Weighted cluster bounds for the two-orbital Kanamori model on the strained honeycomb lattice at n = 2

Spin-½ electrons move on an infinite two-dimensional lattice with sites A and B in each cell. Each site i also has a second orbital, labelled i′. Each cell's bonds, with the far end's cell offset in brackets, are of two types:
  α (zigzag chains): B–A(1,0), B–A(0,1), with t = 1, t′ = 0.2
  β (between chains): A–B, with t = 1.5, t′ = 0.3
Each site has three bonds.

  H = Σ_bonds [−t T_ij − t′ T_i′j′] + Σ_sites [(U/2) q_i² + (U₂/2) q_i′² + ε′ q_i′ + U′ q_i q_i′ − J_H(2 S_i·S_i′ + (1/2) q_i q_i′ − P_ii′)],

with T_ij = Σ_σ (c†_iσ c_jσ + h.c.), q_i = n_i − 1, S_i the spin at i and P_ij = c†_i↑ c†_i↓ c_j↓ c_j↑ + h.c. Here U = 2, U₂ = 2, ε′ = 1, U′ = 1 and J_H = 0.5. There are n = 2 electrons per site, or 4 per cell, and e is the ground-state energy per site. How well do clusters of 2 to 4 sites bound e from below?

Bounds are rounded outwards (lower ones down, upper ones up), and levels are rounded down unless marked “about”. Unless stated otherwise, gaps and percentages come from the printed numbers.

Single bonds. Sharing each site's terms equally among its bonds writes H − μ Σ (q_i + q_i′), with μ = 1, as a sum of two-site operators h.
  α, 2 per cell: h = −T_12 − 0.2 T_1′2′ + (1/3)(q_1² + q_1′² + q_2² + q_2′²) + 0.25(q_1 q_1′ + q_2 q_2′) − (1/3)(S_1·S_1′ + S_2·S_2′) + (1/6)(P_11′ + P_22′) − (1/3)(q_1 + q_2). With N = 0 to 8 electrons the lowest levels are 2.5, 7/12, −1.0316, −1.5779, −1.9076, −1.5794, −1.0352, −1/12 and 7/6.
  β, 1 per cell: h = −1.5 T_12 − 0.3 T_1′2′ + (1/3)(q_1² + q_1′² + q_2² + q_2′²) + 0.25(q_1 q_1′ + q_2 q_2′) − (1/3)(S_1·S_1′ + S_2·S_2′) + (1/6)(P_11′ + P_22′) − (1/3)(q_1 + q_2). The levels are 2.5, 1/12, −2.0217, −2.6638, −3.0571, −2.6645, −2.0234, −7/12 and 7/6.
A cell has ⟨Σ (q_i + q_i′)⟩ = 0, so e ≥ [2 × (−1.9076) − 3.0571]/2 ≥ −3.4362.

Upper bounds come from trial states. Uncorrelated sites, filled at random so as to minimize just the on-site terms, have energy −0.25. A Hartree–Fock state (local spins up to 0.47 per orbital, hardly any net spin) gives e ≤ −1.5138. Separate strips holding 13/15 of the bonds, in matrix-product states of bond dimension 50, give e ≤ −1.3810. A gap is the distance from a lower bound to −1.5138, relative to the energy −0.25 + 1.5138 = 1.2638 gained over the uncorrelated sites.

Anderson's clusters. Averaging a ground state over the lattice's symmetries keeps its energy and gives equivalent terms equal means. All sites are equivalent. So if a cluster operator h has the same total coefficient, for each type of term, as one cell of H − μ Σ (q_i + q_i′), then 2e = ⟨h⟩, which is at least the lowest level λ of h over all sectors of particle number and Sᶻ. Each bound has its own best μ, and a cluster's means refer to a mixture of the lowest states of h with the right density. The table gives the lower bound on e when each total is shared equally, and when the shares are optimized. Sites are named by position, so B10 is site B of cell (1,0).
row | sites | shape | bonds | largest sector | equal weights | optimized | gap | seconds
(a) | A00 B00 A01 | path | 1α 1β | 400 | −2.4424 | −2.3368 | 65% | 0.8
(b) | A00 B00 A01 B01 | path | 1α 2β | 4900 | −2.4281 | −2.2713 | 60% | 9
(c) | A00 B00 A01 A10 | star | 2α 1β | 4900 | −2.0754 | −1.8741 | 29% | 29

Number the sites as listed, from 1. Row (a) has bonds α 23, β 12. In its certificate, at μ = 0.51, h is the sum over rows of the coefficient times the average of the operators.
operators | equal share | mean at equal shares (uncertified) | optimized coefficient, rounded
q_i², total 2:
  q_1² | 1/3 | 0.22 | −0.02
  q_2² | 1/3 | 0.44 | 1.69
  q_3² | 1/3 | 0.37 | 0.33
q_i′², total 2:
  q_1′² | 1/3 | 0.07 | 0.32
  q_2′² | 1/3 | 0.21 | 1.11
  q_3′² | 1/3 | 0.16 | 0.57
q_i q_i′, total 1.5:
  q_1 q_1′ | 1/3 | −0.01 | −0.08
  q_2 q_2′ | 1/3 | −0.02 | 1.39
  q_3 q_3′ | 1/3 | −0.02 | 0.19
S_i·S_i′, total −2:
  S_1·S_1′ | 1/3 | 0.17 | 0.05
  S_2·S_2′ | 1/3 | 0.04 | −1.92
  S_3·S_3′ | 1/3 | 0.09 | −0.13
P_ii′, total 1:
  P_11′ | 1/3 | −0.003 | 0.08
  P_22′ | 1/3 | −0.01 | 0.72
  P_33′ | 1/3 | −0.01 | 0.2
q_i′, total 0.98:
  q_1′ | 1/3 | −0.0001 | 0.18
  q_2′ | 1/3 | −0.0006 | 0.47
  q_3′ | 1/3 | −0.0002 | 0.33
q_i, total −1.02:
  q_1 | 1/3 | 0.0002 | 0.09
  q_2 | 1/3 | 0.0004 | −0.85
  q_3 | 1/3 | 0.0003 | −0.26
The terms that leave no choice add −2 T_23 − 0.4 T_2′3′ − 1.5 T_12 − 0.3 T_1′2′.
With 0, 1, 2, … electrons the lowest levels are about 5.54, 0.30, −3.31, −4.18, −4.61, −4.673, −4.675, −4.673, −4.21, −3.05, −1.17, 1.56, 5.46. The proved minimum gives e ≥ −4.6748/2 = −2.3374. A separate certificate, not shown, has less rounded coefficients, and its own minimum over all particle numbers gives −2.3368. Equal weights let ⟨q_2²⟩ exceed ⟨q_1²⟩ by 0.22, and the optimum brings both to about 0.42.

Reweighting (a) gains 0.1056, or 11% of its gap at equal weights. By the unrounded bounds of separate runs, reweighting only S_i·S_i′ gives 3% of that gain, only q_i² with q_i′² gives 3%, only P_ii′ gives under 1%, only q_i q_i′ gives under 1% and only q_i′ with q_i gives under 1%. Reweighting all but S_i·S_i′ gives 79%, all but q_i² with q_i′² gives 49%, all but P_ii′ gives 97%, all but q_i q_i′ gives 79% and all but q_i′ with q_i gives 67%.

The gap 0.8230 of (a) splits among the terms of H by the difference of their uncertified means:
term | coefficient per site | mean in the bound | in the best trial state | part of the gap
T_ij on α bonds | −1 | 1.4835 | 0.7911 | 0.692
T_i′j′ on α bonds | −0.2 | 1.1880 | 0.3464 | 0.168
T_ij on β bonds | −0.75 | 1.2192 | 1.3243 | −0.079
T_i′j′ on β bonds | −0.15 | 0.9899 | 0.5300 | 0.069
q_i² | 1 | 0.4212 | 0.4361 | 0.015
q_i′² | 1 | 0.2515 | 0.0665 | −0.185
q_i q_i′ | 0.75 | −0.0544 | 0.0000 | 0.041
S_i·S_i′ | −1 | 0.0509 | 0.0832 | −0.032
P_ii′ | 0.5 | −0.0180 | 0.0000 | 0.009
q_i′ | 1 | −0.1248 | 0.0000 | 0.125

Result: −1.8741 ≤ e ≤ −1.5138, a gap of 29%. The lower bound comes from row (c), by a separate certificate that is not shown.